Bounds on BHe₂⁷⁺ (isosceles triangle with apex angle 30°, R = 0.8 bohr) carried over from other molecules

Two electrons move in the continuum around fixed nuclei: He(1) and He(2) are each a distance R from B, at an angle of 30°, where R = 0.8. In atomic units Ĥ = h₁ + h₂ + 1/r₁₂, with h = −∇²/2 − 2/r_He(1) − 5/r_B − 2/r_He(2). Energies omit the nuclear repulsion, 4/0.414 + 2·10/0.8 ≈ 34.66. The point group is C2v, with He(1) at (0, 0.21, −0.43), B at (0, 0, 0.34) and He(2) at (0, −0.21, −0.43). How well do certified results for other charges and sizes bound the energy E of its lowest singlet and triplet, with no new integral?

Bounds are rounded outwards (lower ones down, upper ones up), with L/κ and its weighted sum rounded down and the cost of missing charge up. Percentages come from the printed numbers.

Let another molecule have the certified lower bound L, and fit on some of these centres when enlarged κ times. Scaling gives κT − ΣZ/r + 1/r₁₂ ≥ L/κ with its charges Z, where T is the kinetic energy. Averaging over equivalent placings shares those charges out. From a library of solved molecules of comparable charge and size, a linear program picks some, with weights w that use no more repulsion than Ĥ has (Σw ≤ 1), and leave a share t = 1 − Σwκ ≥ 0 of T. If charges totalling z are missing once w is rounded down, they and tT are bounded like a hydrogenic atom, which costs z²/t for singlets and 5z²/(8t) for triplets. Then E is at least Σ wL/κ less that cost. Each row names a molecule, its charges and the centres that it is put on, and κ is the first two centres' distance here over that in the molecule (rounded up if irrational).

singlets of diatomics | L | κ | Z at He(1) | Z at B | L/κ | w
LiHe³⁺ (3, 2) on B, He(1) | −10.109 | 0.8/1.5 = 8/15 | 1 | 3 | −18.955 | 1/3
Be₂⁶⁺ (4, 4) on He(1), B | −23.854 | 0.8/1 = 0.8 | 2 | 4 | −29.818 | 0.25
CB⁹⁺ (6, 5) on B, He(1) | −51.191 | 0.8/0.6 = 4/3 | 2.5 | 6 | −38.394 | 1/6
OC¹²⁺ (8, 6) on B, He(1) | −84.816 | 0.8/0.5 = 1.6 | 3 | 8 | −53.010 | 0.25
weighted sum |  | 1 | 2 | 5 | −33.4244 | 1

No charge is missing, so E ≥ −33.4244.

singlets of up to three centres | L | κ | Z at He(1) | Z at B | L/κ | w
BeHe₂⁶⁺ (2, 4, 2) on He(1), B, He(2) | −22.447 | 0.8/1 = 0.8 | 2 | 4 | −28.059 | 0.6
BLi⁶⁺ (5, 3) on B, He(1) | −29.883 | 0.8/0.8 = 1 | 1.5 | 5 | −29.883 | 0.2
OB¹¹⁺ (8, 5) on B, He(1) | −80.049 | 0.8/0.5 = 1.6 | 2.5 | 8 | −50.031 | 0.2
weighted sum |  | 1 | 2 | 5 | −32.8182 | 1

No charge is missing, so E ≥ −32.8182. From above, the library's best singlet trial function for this shape, that of LiH₂³⁺ (1, 3, 1) on He(1), B, He(2), with κ = 0.64, has T ≤ 7.030, 1/r₁₂ ≤ 1.495 and Σ1/r ≥ 1.841 at He(1)/He(2) and 5.164 at B, so E ≤ 7.030/0.64² + (1.495 − 4·1.841 − 5·5.164)/0.64 ≤ −32.350.

triplets of diatomics | L | κ | Z at He(1) | Z at B | L/κ | w
LiHe³⁺ (3, 2) on B, He(1) | −9.062 | 0.8/1.5 = 8/15 | 1 | 3 | −16.992 | 3/14
Li₂⁴⁺ (3, 3) on He(1), B | −12.860 | 0.8/1.25 = 0.64 | 1.5 | 3 | −20.094 | 5/14
Be₂⁶⁺ (4, 4) on He(1), B | −22.842 | 0.8/1 = 0.8 | 2 | 4 | −28.553 | 1/28
OC¹²⁺ (8, 6) on B, He(1) | −74.797 | 0.8/0.5 = 1.6 | 3 | 8 | −46.749 | 11/28
weighted sum |  | 1 | 2 | 5 | −30.2030 | 1

No charge is missing, so E ≥ −30.2030.

triplets of up to three centres | L | κ | Z at He(1) | Z at B | L/κ | w
LiH₂³⁺ (1, 3, 1) on He(1), B, He(2) | −8.993 | 0.8/1.25 = 0.64 | 1 | 3 | −14.052 | 0.075
BeHe₂⁶⁺ (2, 4, 2) on He(1), B, He(2) | −20.451 | 0.8/1 = 0.8 | 2 | 4 | −25.564 | 0.742
NeB¹³⁺ (10, 5) on B, He(1) | −93.954 | 0.8/0.4 = 2 | 2.5 | 10 | −46.977 | 0.166
FLi¹⁰⁺ (9, 3) on B, He(1) | −64.218 | 0.8/0.5 = 1.6 | 1.5 | 9 | −40.137 | 0.015
weighted sum |  | 0.9976 | 1.9965 | 4.988 | −28.4227 | 0.998

With z = 2·0.0035 + 0.012 and t = 0.0024, E ≥ −28.4227 − 0.0941 = −28.5168. From above, the library's best triplet trial function for this shape, that of BeHe₂⁶⁺ (2, 4, 2) on He(1), B, He(2), with κ = 0.8, has T ≤ 13.229, 1/r₁₂ ≤ 1.010 and Σ1/r ≥ 3.501 at He(1)/He(2) and 5.170 at B, so E ≤ 13.229/0.8² + (1.010 − 4·3.501 − 5·5.170)/0.8 ≤ −27.884.

Solving this system directly shows the losses. In brackets is each bound's distance from the direct upper bound, relative to the ionization energy (the ion's ground energy, from a separate trial function, less this level's upper bound: −17.698 + 32.582 = 14.884 for ¹A₁, −17.698 + 28.033 = 10.335 for ³A₁):

spin | direct enclosure | direct, without electron repulsion | carried lower bounds | carried upper bound
singlet | [−32.5827686, −32.5827458] | −35.402 (19%) | −33.4244 (5.7%), −32.8182 (1.6%) | −32.350 (1.6%)
triplet | [−28.0340176, −28.0339621] | −29.313 (12%) | −30.2030 (21%), −28.5168 (4.7%) | −27.884 (1.5%)

The carried bounds alone put the triplet at least 3.8332 above the singlet.